Ground-state conditions on ⟨Z⟩ for the spin-1/2 XYZ model in a field on the rhombus-decorated CdSO₄ net, J = (1, 1), η = 0.5, Δ = 0.2, h = 1.5

Spins 1/2 with Pauli matrices X, Y, Z sit on the infinite CdSO₄ net with every bond replaced by two paths of two bonds. Its 3D cell has ten sites (A1, A2, B1 to B4, C1 to C4), and B1(−1,0,0) is B1 shifted by (−1,0,0) cells. Each cell's 16 bonds form two symmetry classes:
class 1, J₁ = 1: A1–B1, A1–B1(−1,0,0), A1–B4, A1–B4(1,0,0), A2–B2, A2–B2(0,−1,0), A2–B3, A2–B3(0,−1,0) (making one-dimensional strands)
class 2, J₂ = 1: A1–C1, A1–C2, A1–C3, A1–C4(0,0,1), A2–C1, A2–C2, A2–C3(0,0,−1), A2–C4 (making one-dimensional strands)
H = Σ J (XᵢXⱼ + η YᵢYⱼ + Δ ZᵢZⱼ) − h Σ Zᵢ counts each bond once, with η = 0.5, Δ = 0.2 and h = 1.5. Bound m(B), the mean of ⟨Z⟩ over the B sites, from both sides, for every periodic state that has the least energy per site, e.

Bounds and ranges are rounded outwards (lower ends down, upper ends up). Widths and percentages come from the printed numbers.

Let x₁, x₂ be the means of ⟨XX⟩ over each class, y₁, y₂ those of ⟨YY⟩ over each class, z₁, z₂ those of ⟨ZZ⟩ over each class and m(A), m(B), m(C) those of ⟨Z⟩ over each letter's sites. Then e = 0.8 x₁ + 0.8 x₂ + 0.4 y₁ + 0.4 y₂ + 0.16 z₁ + 0.16 z₂ − 0.3 m(A) − 0.6 m(B) − 0.6 m(C). A ground state is stationary, ⟨[H, O]⟩ = 0 for any local O. It is also stable, ⟨P†[H, P]⟩ ≥ 0, as no local operator P can lower its energy (Bratteli–Kishimoto–Robinson). Both conditions are linear in the state, so they survive averaging over symmetries.

Call B1 site 0 and its neighbours A1, A1(1,0,0) sites 1 to 2. Then
  [H, X₀]/2i = −1.5 Y₀ + 0.2 Y₀Z₁ + 0.2 Y₀Z₂ − 0.5 Z₀Y₁ − 0.5 Z₀Y₂
  [H, Y₀]/2i = 1.5 X₀ − 0.2 X₀Z₁ − 0.2 X₀Z₂ + Z₀X₁ + Z₀X₂
For P = aX₀ + ibY₀, stability reads a²(1.5 m(B) − 0.4 z₁ − y₁) + 2ab(−1.5 + 0.4 m(A)) + b²(1.5 m(B) − 0.4 z₁ − 2x₁) ≥ 0 for all real a and b. In particular a = ±b gives 3m(B) − 0.8 z₁ − y₁ − 2x₁ − 3 + 0.8 m(A) ≥ 0 and 3m(B) − 0.8 z₁ − y₁ − 2x₁ + 3 − 0.8 m(A) ≥ 0.

Any state bounds e from above. These repeat a unit along the given cell vectors, perhaps with commuting or disjoint gates on top, so that interval arithmetic can evaluate them on the infinite lattice.
optimized unit | repeated by | e ≤
ten unentangled spins | (1,0,0) (0,1,0) (0,0,1) | −2.0046
ten spins with 16 commuting gates exp(−iθSᶻSᶻ), one a bond, in local axes | (1,0,0) (0,1,0) (0,0,1) | −2.0474
one 16-site and one 4-site cluster | (1,0,0) (0,2,0) (0,1,−1) | −2.0330
one 10-site cluster joined by two 4-site gates | (1,0,0) (0,1,0) (0,0,1) | −2.0489

The matrix ⟨P†Q⟩ over any list of operators is positive semidefinite in every state. A ground state averaged over symmetries keeps its energy, so entries can be equated under translations and 32 point operations, and many vanish or coincide by spin symmetries and time reversal. Optimizing over the remaining entries, or moments, is a semidefinite program, whose dual certificate is verified in interval arithmetic. Lists are centred on A1, B1 and C1, with 1 included, and reach is the sum of an operator's sites' distances from the centre, in bonds. This positivity uses X, Y, Z to reach 2 (39+48+48); H's own bond strings to reach 1 (24+6+6); other Pauli strings on bonds to reach 1 (48+12+12); products of spins two steps apart to reach 2 (288+126+126). Stability uses X, Y, Z to reach 1 (27+9+9); bond strings to reach 1 (72+18+18). The equations come from those short products O of two listed operators whose commutator needs no new moment. Each row minimizes and maximizes m(B), and also e where no trial energy is assumed.
row | constraints | moments | equations | m(B) | width, of the possible 2 | e | seconds for m(B)
1 | positivity, and e at most the unentangled state's | 1362 | 0 | 0.302 to 0.855 | 28% | ≥ −2.0678 | 6
2 | positivity, and e at most the best trial state's | 1362 | 0 | 0.456 to 0.762 | 15% | ≥ −2.0678 | 6
3 | positivity and stationarity, with no trial state | 1362 | 52 | −1.000 to 1.000 | 100% | −2.0662 to 2.1022 | 4
4 | row 3, and stability for P on one site | 1362 | 52 | 0.435 to 1.000 | 28% | −2.0662 to −1.2065 | 6
5 | row 3, and stability for sums of one-site operators | 1362 | 52 | 0.467 to 1.000 | 27% | −2.0662 to −1.2542 | 6
6 | row 5, with bond strings in those sums | 1362 | 52 | 0.569 to 0.950 | 19% | −2.0662 to −1.6135 | 7
7 | row 6 without stationarity | 1362 | 0 | 0.550 to 0.961 | 21% | −2.0675 to −1.6014 | 7
8 | row 6, and e at most the best trial state's | 1362 | 52 | 0.586 to 0.673 | 4.4% | ≥ −2.0662 | 8
9 | row 8 with longer lists | 3238 | 202 | 0.591 to 0.652 | 3.1% | ≥ −2.0611 | 49

Row 9 takes H's own bond strings to reach 3 (48+48+48); other Pauli strings on bonds to reach 3 (96+96+96) for positivity and X, Y, Z to reach 2 (39+48+48) for stability. The trial energy alone (row 2) leaves a window of 0.306, stability and stationarity alone (row 6) leave 0.381, and together (row 8) they leave 0.087. With no wavefunction at all, the conditions prove e ≤ −1.6135, which is weaker than even the unentangled state.

The rows' certificates aren't printed. Row 9 gives the best lower bound on e, and a trial state the best upper one. So −2.0611 ≤ e ≤ −2.0489, which is 0.0443 to 0.0565 below the unentangled state's −2.0046.
The result is 0.591 ≤ m(B) ≤ 0.652, from row 9. The unentangled state has 0.593, and the best trial state has 0.602. Row 8 also bounds other symmetry-averaged means:
mean | proved range
x₁ | −0.776 to −0.672
x₂ | −0.776 to −0.672
y₁ | −0.182 to −0.079
XX on A1–A2 (2 steps apart) | 0.752 to 0.951
XX on A1–A1(1,0,0) (2 steps apart) | 0.752 to 0.951
XX on A1–B2 (3 steps apart) | −0.785 to −0.599

At other fields, row 6 needs no trial state to give:
h | m(B) | e | width of e's range, relative to its lower end
0.5 | −0.458 to 0.957 | −1.7014 to −0.5698 | 67%
1 | 0.347 to 0.940 | −1.8461 to −1.2053 | 35%
2 | 0.673 to 0.978 | −2.3349 to −1.9369 | 17%
2.5 | 0.732 to 1.000 | −2.6363 to −2.2720 | 14%
3.5 | 0.851 to 0.989 | −3.3419 to −3.2182 | 3.7%